What does it cost to align the spins of Ac²⁶⁺?

The actinium ion Ac²⁶⁺ has 63 electrons and a fixed nucleus, with H = Σᵢ(−½∇ᵢ² − 89/rᵢ) + W (continuum, nonrelativistic, atomic units), where W sums 1/rᵢⱼ over 1953 pairs. Bound the lowest energy E(S) at total spin S = 1/2, 11/2, 19/2, 29/2, 39/2, 47/2, 53/2, 61/2 and 63/2, and compare it with the ground state's, E₀.

Bounds, including those on the percentage cost of full polarization, are rounded outwards (lower ones down, upper ones up). Gaps and percentages come from the printed numbers.

The Hartree–Fock determinant [Kr] 4d¹⁰ 4f¹⁴ 5s² 5p ²P° gives E₀ ≤ −23447. A multiplet of spin S or more has a component with 63/2 + S electrons up and 63/2 − S down, which fill levels separately. Without W, shell n holds n² of each at −3960.5/n²:

S | up, by shell | down, by shell | Σ 1/(2n²) | E(S) ≥
1/2 | 1 + 4 + 9 + 16 + 2 | 1 + 4 + 9 + 16 + 1 | 203/50 | −32160
11/2 | 1 + 4 + 9 + 16 + 7 | 1 + 4 + 9 + 12 | 803/200 | −31803
19/2 | 1 + 4 + 9 + 16 + 11 | 1 + 4 + 9 + 8 | 397/100 | −31447
29/2 | 1 + 4 + 9 + 16 + 16 | 1 + 4 + 9 + 3 | 3131/800 | −31001
39/2 | 1 + 4 + 9 + 16 + 21 | 1 + 4 + 7 | 857/225 | −30171
47/2 | 1 + 4 + 9 + 16 + 25 | 1 + 4 + 3 | 11/3 | −29044
53/2 | 1 + 4 + 9 + 16 + 25 + 3 | 1 + 4 | 85/24 | −28054
61/2 | 1 + 4 + 9 + 16 + 25 + 7 | 1 | 223/72 | −24534
63/2 | 1 + 4 + 9 + 16 + 25 + 8 | 0 | 47/18 | −20683

This already excludes S = 63/2 for the ground state. Smearing the 63 electrons to Gaussians of width s lowers their repulsion, and their difference from a screening charge (charges q shaped like exp(−r²/a²)) has a positive Coulomb energy. Dropping that square gives Onsager's inequality W ≥ Σᵢu(rᵢ) − D, with u(r) = maxₛ[Σq erf(r/√(a² + s²))/r − 1/(√(2π)s)] and D = ΣΣqq′/√(π(a² + a′²)). That leaves independent electrons, whose lowest levels we add up. In −½∇² − 89/r + u with no condition on the spin, (q, a) = (1.9, 0.017), (6.5, 0.05), (17.8, 0.13), (36.3, 0.34) gives D ≤ 7438.84 and, per electron, the lower bounds 1s² −3499.47, 2s² −628.71, 2p⁶ −610.22, 3s² −176.93, 3p⁶ −167.61, 3d¹⁰ −149.78, 4s² −62.55, 4p⁶ −58.20, 4d¹⁰ −49.99, 4f¹⁴ −38.60, 5s² −30.10, 5p −28.23, so E₀ ≥ −16378.03 − 7438.84 ≥ −23817.

Refitting the screening for each S, and taking a determinant of that spin, brackets each excitation energy:

S | determinant | E(S) ≤ | E(S) ≥ | E(S) − E₀
1/2 | [Kr] 4d¹⁰ 4f¹⁴ 5s² 5p | −23447 | −23817 | 0 to 370
11/2 | [Kr] 4d¹⁰ 4f¹⁰ 5s 5p³ 5d³ | −23397 | −23760 | 0 to 420
19/2 | [Kr] 4d⁹ 4f⁷ 5s 5p³ 5d⁵ 5f² | −23318 | −23671 | 0 to 499
29/2 | [Ar] 3d¹⁰ 4s² 4p⁵ 4d⁵ 4f⁷ 5s 5p³ 5d⁵ 5f⁷ | −23149 | −23489 | 0 to 668
39/2 | [Ar] 3d⁸ 4s 4p³ 4d⁵ 4f⁷ 5s 5p³ 5d⁵ 5f⁷ 5g⁵ | −22718 | −23036 | 411 to 1099
47/2 | [Ne] 3s² 3p⁵ 3d⁵ 4s 4p³ 4d⁵ 4f⁷ 5s 5p³ 5d⁵ 5f⁷ 5g⁹ | −22092 | −22383 | 1064 to 1725
53/2 | [Ne] 3s 3p³ 3d⁵ 4s 4p³ 4d⁵ 4f⁷ 5s 5p³ 5d⁵ 5f⁷ 5g⁹ 6s 6p² | −21552 | −21820 | 1627 to 2265
61/2 | 1s² 2s 2p³ 3s 3p³ 3d⁵ 4s 4p³ 4d⁵ 4f⁷ 5s 5p³ 5d⁵ 5f⁷ 5g⁹ 6s 6p³ 6d³ | −18919 | −19126 | 4321 to 4898
63/2 | 1s 2s 2p³ 3s 3p³ 3d⁵ 4s 4p³ 4d⁵ 4f⁷ 5s 5p³ 5d⁵ 5f⁷ 5g⁹ 6s 6p³ 6d⁴ | −15328 | −15502 | 7945 to 8489

Here are the certificates for four of these rows. For S = 29/2, (q, a) = (2.7, 0.02), (10, 0.066), (23.9, 0.18), (26, 0.52) and D ≤ 6771.13 (the unrounded sum of self-energies near 145, 604, 1266, 519 and cross terms near 442, 402, 152, 1407, 560, 1274). For S = 39/2, (q, a) = (2.3, 0.019), (8.7, 0.059), (22, 0.17), (29.6, 0.52) and D ≤ 6375.12 (the unrounded sum of self-energies near 111, 512, 1136, 672 and cross terms near 364, 334, 148, 1200, 555, 1343). For S = 53/2, (q, a) = (2.4, 0.019), (9.1, 0.062), (17, 0.19), (34.2, 0.53) and D ≤ 5633.51 (the unrounded sum of self-energies near 121, 533, 607, 880 and cross terms near 380, 241, 175, 873, 658, 1165). For S = 63/2, (q, a) = (2.5, 0.031), (9.4, 0.1), (21.6, 0.27), (29, 0.61) and D ≤ 4636.65 (the unrounded sum of self-energies near 80.4, 353, 689, 550 and cross terms near 253, 224, 134, 796, 498, 1060). Lower bounds on the filled levels:

subshell | S = 29/2 | S = 39/2 | S = 53/2 | S = 63/2
1s | 1↑ 1↓ −3513.91 | 1↑ 1↓ −3529.63 | 1↑ 1↓ −3561.42 | 1↑ −3663.46
2s | 1↑ 1↓ −643.10 | 1↑ 1↓ −656.17 | 1↑ 1↓ −683.93 | 1↑ −735.87
2p | 3↑ 3↓ −624.57 | 3↑ 3↓ −638.09 | 3↑ 3↓ −667.00 | 3↑ −726.57
3s | 1↑ 1↓ −190.40 | 1↑ 1↓ −198.81 | 1↑ −216.48 | 1↑ −238.41
3p | 3↑ 3↓ −181.21 | 3↑ 3↓ −190.02 | 3↑ −208.60 | 3↑ −232.76
3d | 5↑ 5↓ −163.71 | 5↑ 3↓ −173.52 | 5↑ −194.33 | 5↑ −221.58
4s | 1↑ 1↓ −71.73 | 1↑ −75.61 | 1↑ −83.19 | 1↑ −92.31
4p | 3↑ 2↓ −67.43 | 3↑ −71.42 | 3↑ −79.29 | 3↑ −89.06
4d | 5↑ −59.41 | 5↑ −63.65 | 5↑ −72.20 | 5↑ −82.69
4f | 7↑ −48.68 | 7↑ −53.34 | 7↑ −63.13 | 7↑ −73.58
5s | 1↑ −33.53 | 1↑ −34.86 | 1↑ −37.46 | 1↑ −41.42
5p | 3↑ −31.56 | 3↑ −32.89 | 3↑ −35.52 | 3↑ −39.64
5d | 5↑ −27.97 | 5↑ −29.30 | 5↑ −32.01 | 5↑ −36.20
5f | 7↑ −23.42 | 7↑ −24.71 | 7↑ −27.45 | 7↑ −31.32
5g | empty | 5↑ −19.92 | 9↑ −22.05 | 9↑ −25.20
6s | empty | empty | 1↑ −20.77 | 1↑ −22.40
6p | empty | empty | 2↑ −19.81 | 3↑ −21.48
6d | empty | empty | empty | 4↑ −19.74

So E(29/2) ≥ −16717.02 − 6771.13 ≥ −23489, E(39/2) ≥ −16660.14 − 6375.12 ≥ −23036, E(53/2) ≥ −16185.66 − 5633.51 ≥ −21820 and E(63/2) ≥ −10864.81 − 4636.65 ≥ −15502. As −23036 > −23447, every ground state of Ac²⁶⁺ has S ≤ 37/2. S = 29/2 is not excluded: its determinant is 298 above the best one, but its gap is 340. Between neighbouring rows the bounds prove E(29/2) < E(39/2), E(39/2) < E(47/2), E(47/2) < E(53/2), E(53/2) < E(61/2) and E(61/2) < E(63/2).

Each gap, split by evaluating the steps in the determinant, against its exchange energy X (uncertified):

S | gap | smearing loss | dropped square | the rest | X | gap/X
1/2 | 370 | 161 | 206 | 3 | 385 | 0.96
11/2 | 363 | 159 | 201 | 3 | 380 | 0.96
19/2 | 353 | 154 | 197 | 2 | 376 | 0.94
29/2 | 340 | 146 | 191 | 3 | 373 | 0.91
39/2 | 318 | 136 | 178 | 4 | 367 | 0.87
47/2 | 291 | 123 | 166 | 2 | 357 | 0.82
53/2 | 268 | 111 | 154 | 3 | 352 | 0.76
61/2 | 207 | 84 | 121 | 2 | 324 | 0.64
63/2 | 174 | 64 | 108 | 2 | 302 | 0.58

From S = 1/2 to 63/2 the antiparallel pairs, which no Fermi hole keeps apart, go from 992 to 0, and the smearing loss from 42% to 21% of X. Full polarization costs between 33.8% and 35.7% of the total binding energy.